Heisenberg tree of five spins with a staggered mode

With Pauli matrices X, Y, Z, and no cut-off on the quanta, whose energy is the unit,
H = h + a†a + gV(a + a†), g = 0.4,
h = Z₁ + Z₂ + Z₃ + Z₄ + Z₅ + 0.25(X₁X₂ + Y₁Y₂ + Z₁Z₂ + X₂X₃ + Y₂Y₃ + Z₂Z₃ + X₃X₄ + Y₃Y₄ + Z₃Z₄ + X₃X₅ + Y₃Y₅ + Z₃Z₅),
V = Z₁ − Z₂ + Z₃ − Z₄ − Z₅.
Enclose the lowest energy E.

Bounds are rounded outwards (lower ones down, upper ones up). Gaps come from the printed numbers.

h has the lowest level −4.085. With |A|² = A†A, dropping |a + gV|² leaves h − 0.16V² ≥ −6.207, where
V² = 5 − 2(Z₁Z₂ − Z₁Z₃ + Z₁Z₄ + Z₁Z₅ + Z₂Z₃ − Z₂Z₄ − Z₂Z₅ + Z₃Z₄ + Z₃Z₅ − Z₄Z₅).
The bound ignores the commutators
C = [h, V] = i(X₁Y₂ − Y₁X₂ − X₂Y₃ + Y₂X₃ + X₃Y₄ − Y₃X₄ + X₃Y₅ − Y₃X₅),
D = [V, C] = −4(X₁X₂ + Y₁Y₂ + X₂X₃ + Y₂Y₃ + X₃X₄ + Y₃Y₄ + X₃X₅ + Y₃Y₅),
C†C = 8 − 2(Z₁Z₂ − X₁X₃ − Y₁Y₃ + Z₂Z₃ − X₂X₄ − Y₂Y₄ − X₂X₅ − Y₂Y₅ + Z₃Z₄ + Z₃Z₅ − X₄X₅ − Y₄Y₅) + 2(X₁Y₂X₃Y₄ − X₁Y₂Y₃X₄ − Y₁X₂X₃Y₄ + Y₁X₂Y₃X₄ + X₁Y₂X₃Y₅ − X₁Y₂Y₃X₅ − Y₁X₂X₃Y₅ + Y₁X₂Y₃X₅).

Eigenstates have ⟨[H, Va]⟩ = ⟨(C − V)a − gV²⟩ = 0. Adding cg times this and its adjoint turns the square into |a + g(1 − c)V − gcC|², and leaves h − g²[(1 + c²)V² − c(1 − c)D + c²C†C]. Its lowest level, a lower bound on E for any c, is at least −6.189 at c = 0.02, −6.183 at 0.03, −6.176 at 0.05, −6.187 at 0.1 and −6.240 at 0.15 (near the best of eleven values tried, 10 ms in all). For c = 0.05 the operator is
h − 0.1604V² + 0.0076D − 0.0004C†C = −0.8052 + Z₁ + Z₂ + Z₃ + Z₄ + Z₅ + 0.2196(X₁X₂ + Y₁Y₂ + X₂X₃ + Y₂Y₃ + X₃X₄ + Y₃Y₄ + X₃X₅ + Y₃Y₅) + 0.5716(Z₁Z₂ + Z₂Z₃ + Z₃Z₄ + Z₃Z₅) − 0.0008(X₁X₃ + Y₁Y₃ + X₂X₄ + Y₂Y₄ + X₂X₅ + Y₂Y₅ + X₄X₅ + Y₄Y₅) − 0.3208(Z₁Z₃ − Z₁Z₄ − Z₁Z₅ + Z₂Z₄ + Z₂Z₅ + Z₄Z₅) − 0.0008(X₁Y₂X₃Y₄ − X₁Y₂Y₃X₄ − Y₁X₂X₃Y₄ + Y₁X₂Y₃X₄ + X₁Y₂X₃Y₅ − X₁Y₂Y₃X₅ − Y₁X₂X₃Y₅ + Y₁X₂Y₃X₅).

The adiabatic bound works with the coordinate q = (a + a†)/2 instead. The zero-point energy of an oscillator of frequency κ gives a†a ≥ (1 − κ²)q² − (1 − κ)/2, and what is left can be minimized at each q. The lowest level of h + 0.8qV is concave in q, so it lies above its chords, and its slope is at most 4 in size. At q = −2.4, −2, …, 2.4 it is at least −11.715, −10.134, −8.562, −7.002, −5.634, −4.783, −4.086, −3.78, −3.872, −5.002, −6.562, −8.134, −9.715. With κ = 0.05 the worst piece is −2.274 + 3.93q + 0.9975q² − 0.475, at q ≈ −1.970, so E ≥ −6.620. A finer and wider grid gives −6.620 at κ = 0.05, and a coherent state at q = −2 gives E ≤ −6.133.

Ritz gives −4.623 with 1 quantum, −4.899 with 2, −5.563 with 4, −6.086 with 8 and −6.1407323 with 16. From below, E ≥ x if every 32×32 pivot Fₙ = h + n − x − (n + 1)g²VFₙ₊₁⁻¹V is positive, where a completed square shows Fₙ ≥ n/2 for large n. With that and Ritz at 31 quanta, E is in [−6.1407410, −6.1407409] (80 ms). Relative to the shift from h's level (≈ 2.06) the gaps are 3.2% (square), 1.7% (commutator) and 23% (adiabatic).

uncertified means | h | V² | D | C†C
lowest level at c = 0 | −2.37 | 23.98 | 6.55 | 15.33
at c = 0.05 | −2.33 | 24.21 | 5.76 | 15.50
Ritz state, with ⟨a†a⟩ ≈ 3.9 | −2.26 | 24.50 | 4.47 | 15.98

As g varies, with the lower bounds on the left:
g | square | commutator (c) | adiabatic (κ) | E | coherent state
0.1 | −4.151 | −4.138 (0.2) | −4.287 (0.8) | [−4.129, −4.128] | −4.116
0.2 | −4.354 | −4.309 (0.2) | −4.567 (0.55) | [−4.279, −4.278] | −4.244
0.3 | −4.718 | −4.639 (0.15) | −4.980 (0.25) | [−4.593, −4.592] | −4.558
0.4 | −6.207 | −6.176 (0.05) | −6.620 (0.05) | [−6.141, −6.140] | −6.133
0.6 | −11.104 | −11.086 (0.03) | −11.563 (0.05) | [−11.067, −11.066] | −11.064
0.8 | −18.062 | −18.050 (0.02) | −18.538 (0) | [−18.039, −18.038] | −18.037